Glauber dynamics of the Ising antiferromagnet in a field on the diamond chain

Every site of the diamond chain (each hub site has 4 slanted bonds; each side site has 2 slanted bonds and 1 vertical bond) has a spin + or −. A configuration's weight has a factor 2/5 per slanted bond with equal spins, 4/5 per vertical bond with equal spins and 3 per +. At rate 1 each site is redrawn given the rest. Bound the generator's least nonzero decay rate Δ, for all large periodic systems whose length is a multiple of 6 cells.

All bounds and ranges are rounded outwards (lower limits down, upper ones up). The percentage width comes from the printed bounds.

Dobrushin's bound. A one-site difference between two coupled copies heals at rate 1. It spreads to a neighbour no faster than its influence, the total variation by which it changes that neighbour's law. So Δ ≥ 1 − Σ influence. Throughout, outside neighbours are treated as independent, even if shared or adjacent, which only adds cases. A site's law, as one neighbour (the partner) changes, with one row for each value of its odds:
other neighbours | odds +:− without the partner | P(+) if the partner is +, − | influence (decimals rounded up)
hub site, slanted bond:
slanted +++ | 24:125 | 48/673, 12/37 | 0.2531
slanted ++− | 6:5 | 12/37, 3/4 | 63/148
slanted +−− | 15:2 | 3/4, 75/79 | 63/316
slanted −−− | 375:8 | 75/79, 1875/1891 | 0.0422
side site, slanted bond:
slanted +, vertical + | 24:25 | 48/173, 12/17 | 1260/2941
slanted +, vertical − | 3:2 | 3/8, 15/19 | 63/152
slanted −, vertical + | 6:1 | 12/17, 15/16 | 63/272
slanted −, vertical − | 75:8 | 15/19, 375/391 | 1260/7429
side site, vertical bond:
slanted ++ | 12:25 | 48/173, 3/8 | 135/1384
slanted +− | 3:1 | 12/17, 15/19 | 27/323
slanted −− | 75:4 | 15/16, 375/391 | 135/6256
With the largest influences rounded up, weighting hub and side sites 4:3 multiplies each term by the neighbour's weight over the site's, and 1 − max(3·0.4285, (8/3)·63/148 + 1·0.0976) is about −0.29, so it fails.

Pairs. Minus the generator is a sum H of projectors hₓ = 1 − (conditional average over site x), which commute unless adjacent, so H² ≥ H + Σ{h,h′} over bonds. Also {h,h′} ≥ −c(th + h′/t) for any t > 0, with c the two sites' maximal correlation given the rest. The largest distinct values:
bond | their odds without each other | joint weights | c²
slanted | 24:125, 24:25 | [[576,1500], [7500,3125]] | 0.1084
slanted | 24:125, 3:2 | [[144,240], [1875,500]] | 378000²/(384·2375·2019·740) = 0.1049
slanted | 6:5, 24:25 | [[144,375], [300,125]] | 94500²/(519·425·444·500) = 0.1824
slanted | 6:5, 3:2 | [[36,60], [75,20]] | 3780²/(96·95·111·80) = 0.1764
vertical | 12:25, 12:25 | [[144,375], [375,625]] | 50625²/(519·1000·519·1000) = 0.00951
vertical | 12:25, 3:1 | [[144,60], [375,100]] | 8100²/(204·475·519·160) = 0.00815
vertical | 12:25, 75:4 | [[720,48], [1875,80]] | 32400²/(768·1955·2595·128) = 0.00210
vertical | 3:1, 3:1 | [[36,15], [15,4]] | 81²/(51·19·51·19) = 0.00699
So c ≤ 0.4271 on slanted bonds and 0.0976 on vertical bonds. Then weighting hub and side sites 4:3 multiplies each term by the neighbour's weight over the site's, and 1 − max(3·0.4271, (8/3)·0.4271 + 1·0.0976) is about −0.28, so it fails.

Clusters. A semidefinite program shares the products in H² among the bonds and the connected sets of k sites, so that each set's Σb{h,h′} + Σah is ≥ 0 for every boundary. Then Δ ≥ 1 − Σa, summed over the sets that contain a site.
k | shapes | boundary cases | Δ ≥ (each a constant) | Δ ≥ (each a depends on the neighbours) | unknowns in the latter | seconds
2 | 2 | 22 | fails (≈ −0.26) | fails (≈ −0.013) | 22 | 0.02
3 | 3 | 81 | fails (≈ −0.011) | 0.122 | 76 | 0.1
4 | 3 | 148 | 0.0765 | 0.146 | 114 | 2
5 | 5 | 364 | 0.108 | 0.162 | 189 | 16
Without the positive products of non-neighbours, k = 5 gives 0.126.

Upper bound. Δ ≤ ⟨H²⟩/⟨H⟩ for any test function. Take Σεₓuₓ, with u = 1, −1 on +, − and ε changing sign across slanted bonds only, of size 3:2 on hub and side sites. With dₓ = hₓuₓ, the ratio is 1 + 2Σ_bonds Re(ε*ε′)⟨dd′⟩/Σ_sites |ε|²⟨d²⟩. Each average lies between its extremes over all boundary conditions of a surrounding patch:
patch | ⟨d²⟩ hub | ⟨d²⟩ side | ⟨dd′⟩ slanted | ⟨dd′⟩ vertical | Δ ≤
6 sites (0.02 s) | 0.469 to 0.584 | 0.408 to 0.822 | 0.122 to 0.236 | 0.0251 to 0.0758 | 0.557
10 sites (0.03 s) | 0.499 to 0.547 | 0.493 to 0.667 | 0.145 to 0.173 | 0.0351 to 0.0562 | 0.366
14 sites (0.05 s) | 0.511 to 0.528 | 0.516 to 0.583 | 0.148 to 0.169 | 0.0378 to 0.0459 | 0.285
20 sites (0.7 s) | 0.516 to 0.522 | 0.533 to 0.552 | 0.152 to 0.159 | 0.0399 to 0.0421 | 0.237
Per cell, the last is 1 + (−48·0.152 + 8·0.0421)/(9·0.522 + 8·0.552). So 0.162 ≤ Δ ≤ 0.237, a width of 32% of the upper bound.